Ten spin-½ bosons on Haldane's sphere at 2l = 5 with V₀ repulsion, total spin 3

N = 10 spin-½ bosons share the 6 orbitals of one Landau level on a sphere, a finite shell with l = 5/2. That is the value 2l = (1/2) N of the bosonic integer Hall ν = 2 state. With n_m the number of pairs of angular momentum 2l − m (spin triplets for even m, singlets otherwise), and Haldane's pseudopotentials V_m as coefficients,
H = n₀.
Bound the lowest energy E with total spin S = 3.

Bounds are rounded outwards (lower ones down, upper ones up), and the certificate's constant down. Gaps come from the printed numbers.

The 6 numbers n_m ≥ 0 sum to 45, of which S(S + 1)/2 + 3N(N − 2)/8 = 36 are triplets. Spread evenly over the pair states they give 18.86, the mean energy of all 15,015 states with S = S_z = 3. The best S = 3 vector in 1,429 occupation states (60 ms) gives E ≤ 10.16. Gaps to the upper bound are given as shares of the 8.70 gained below that mean.

Minimizing ⟨H⟩ over mean n_m, under conditions that every state obeys, bounds E from below. The rank-k density multipole has the square G_k = 10 + 2 Σ R_k(m) n_m ≥ 0, where the 6j symbol in R_k(m) = 6(−1)^m{5/2 5/2 5−m; 5/2 5/2 k} makes it a polynomial in x = (5 − m)(6 − m)/17.5 − 1: R₁ = x, R₂ = (105 x² + 6 x − 35)/64. The spin density gives G′_k = 30 + 2 (Σ_triplet − 3 Σ_singlet) R_k n_m ≥ 0.
With G₁ alone, the minimum 4.88 has n₀ = 44/9, n₁ = 9 and n₂ = 280/9, where R₁ ≈ 0.714, 0.143, −0.314 and G₁ = 0.
With G₁ and G₂ alone, the minimum 8.83 has n₀ ≈ 8.83, n₁ = 9, n₂ = 542/27 and n₄ = 149/21, where R₂ ≈ 0.357, −0.500, −0.414, 0.657 and G₁ = G₂ = 0.
Each row gives the bound, and the multipole that its minimum violates most (relative to its constant term), both from unrounded n_m.
conditions | E ≥ | gap | worst multipole | time
G_k, k ≤ 1 | 4.88 | 61% | G₂ = −21 | <1 ms
G_k, k ≤ 2 | 8.83 | 15% | all ≥ 0 | <1 ms
all G_k, G′_k | 8.83 | 15% | all ≥ 0 | <1 ms

A rounded certificate for the full linear program subtracts
0.347 G₁ + 0.185 G₂ + 0.286 (triplets − 36)
from H, leaving the constant 4.9760 and pair energies ≥ 0.0854. So E ≥ 45·0.0854 + 4.9760 ≥ 8.81. The best trial state's excess of 1.35 over that sits, by unrounded values, in G₂ (53%), n₃ (31%), n₅ (9%) and G₁ (6%), with the other 1% in smaller terms. The unrounded certificate, which isn't printed, proves the stronger 8.83.

In all, 8.83 ≤ E ≤ 10.16, with the lower bound from the unrounded certificate.

The mean n_m at each optimum, and the structure factor from all the unrounded n_m (uncertified):
m | x | spread evenly | linear program | best trial
0 | 0.71 | 18.86 | 8.83 | 10.16
1 | 0.14 | 5.40 | 9.00 | 7.25
2 | −0.31 | 12.00 | 20.07 | 19.31
3 | −0.66 | 3.00 | 0 | 1.24
4 | −0.89 | 5.14 | 7.10 | 6.53
5 | −1.00 | 0.60 | 0 | 0.51
G_k/10 for k = 1, …, 5, linear program: 0, 0, 1.46, 2.36, 2.45.
Best trial: 0.02, 0.39, 1.63, 2.34, 2.17.

The same conditions, spin by spin:
S | E ≥ | E ≤
0 | 7.11 | 8.35
1 | 7.40 | 9.07
2 | 7.97 | 9.65
3 | 8.83 | 10.16
4 | 9.97 | 11.28
5 | 11.40 | 13.01
The ground state must have S = 0, 1 or 2. A Zeeman term −B S_z forces S = 5 when B > 3.04, and can't when 0 ≤ B < 0.62.